50 bosons in a tilted double well with repulsion: bounds from sums of squares

50 bosons share two modes, with hopping 0.1, energy offset 25 and on-site interaction U = 1. S_z is half the population difference, and a constant is dropped. On the 51 states of S = 25, with [S_x, S_y] = iS_z,
H = S_z² − 0.2 S_x + 25 S_z.
Bound the lowest eigenvalue E.

Bounds are rounded outwards (lower ones down, upper ones up). Gaps and percentages come from the printed numbers, unless stated otherwise.

A coherent state along the unit vector n has ⟨S_x²⟩ = 612.5 n_x² + 12.5, so ⟨H⟩ = 612.5 n_z² − 5 n_x + 625 n_z + 12.5. At n = (√0.7399, 0, −0.51), E ≤ −151.23. At the unrounded minimum the curvatures of ⟨H⟩/S are 0.2322 and 36.60, so harmonic fluctuations would lower its −151.243 by (√36.60 − √0.2322)²/4, to −158.993 (uncertified). With m the projection on the unrounded best n, the states m = 24 and 23 lie 18.4 and 36.6 above m = 25, and |⟨25|H|23⟩| ≈ 13.0. Mixing m ≥ 23 gives E ≤ −155.460, m ≥ 21 gives E ≤ −156.945, m ≥ 17 gives E ≤ −158.123 and m ≥ 9 gives E ≤ −159.030.

Berezin–Lieb. H is an integral over coherent-state projectors, which resolve the identity, of a function found by S_x → 26 n_x and S_x² → 26·26.5 n_x² − 13. So E is at least that function's minimum on the sphere. The function is 689 n_z² − 5.2 n_x + 650 n_z − 13. Adding 2.756 (n² − 1) and completing squares, E ≥ −13 − 2.756 − 2.6²/2.756 − 325²/691.756 ≥ −170.90.

Real squares. Adding 0.004 times the Casimir S_x² + S_y² + S_z² = 650 gives H + 2.6 = 0.004 S_x² + 0.004 S_y² + 1.004 S_z² − 0.2 S_x + 25 S_z. Completing each square, E ≥ −2.6 − 0.1²/0.004 − 12.5²/1.004 ≥ −160.73. Equality would need the sharp values S_x = 25, S_y = 0 and S_z ≈ −12.5, against ΔS_y ΔS_z ≥ |⟨S_x⟩|/2 = 12.5.

Complex squares are positive too, and bring in the commutators:
A = 0.0036 S_x − 0.07, A†A = 0.00001296 S_x² − 0.000504 S_x + 0.0049,
B = 1.0036 S_z − 0.06 iS_y + 12.5, B†B = 0.0036 S_y² + 1.00721296 S_z² − 0.060216 S_x + 25.09 S_z + 156.25.
With 0.0036 times the Casimir,
H + 2.34 = 0.0036 S_x² + 0.0036 S_y² + 1.0036 S_z² − 0.2 S_x + 25 S_z = A†A/0.0036 + B†B/1.0036 + r S_y² − 0.07²/0.0036 − 12.5²/1.0036,
where r = 0.0036 − 0.06²/1.0036 ≈ 1.3×10⁻⁵ > 0. So E ≥ −2.34 − 0.07²/0.0036 − 12.5²/1.0036 ≥ −159.40.

Diagonalization gives E ≤ −159.26874, which is about 8.03 below the best coherent state's −151.243. Gaps are shares of that 8.03. The ground state's unrounded moments give ⟨A†A/0.0036⟩ ≈ 0.091, ⟨B†B/1.0036⟩ ≈ 0.029 and ⟨r S_y²⟩ ≈ 0.0017. The harmonic estimate is too high by 3.4%. The best sums of squares of polynomials of degree d in the spin give these bounds, beside the (uncertified) moments of their dual solutions. Each row has its own certificate, which isn't printed, so d = 1 can beat the rounded squares above.
d | operators | E ≥ | gap | ⟨S_x²⟩ | ⟨S_y²⟩ | ⟨S_z²⟩ | ⟨S_x⟩ | ⟨S_z⟩ | time
1 | 4 | −159.38435 | 1.4% | 342.78 | 151.57 | 155.65 | 18.51 | −12.45 | 30 ms
2 | 9 | −159.27373 | 0.062% | 365.38 | 128.87 | 155.75 | 18.46 | −12.45 | 70 ms
3 | 16 | −159.26937 | 0.0078% | 366.09 | 128.15 | 155.76 | 18.48 | −12.45 | 0.2 s
exact | – | −159.26875 | – | 366.18 | 128.06 | 155.76 | 18.49 | −12.45 | –

For other spins, with the linear terms multiplied by S/25, the energy, that scale and each method's gap are below. The row S = 25 uses the figures above, and the others unrounded ones.
S | E ≤ | scale | Berezin–Lieb | real squares | d = 1 | d = 2
6 | −9.03 | 1.98 | 161% | 12% | 1.3% | 0.015%
25/2 | −39.51 | 4.01 | 152% | 17% | 2.6% | 0.49%
25 | −159.26 | 8.03 | 145% | 18% | 1.4% | 0.062%
50 | −639.65 | 16.1 | 141% | 19% | 0.75% | ≤0.01%
100 | −2563.93 | 32.2 | 139% | 19% | 0.38% | ≤0.01%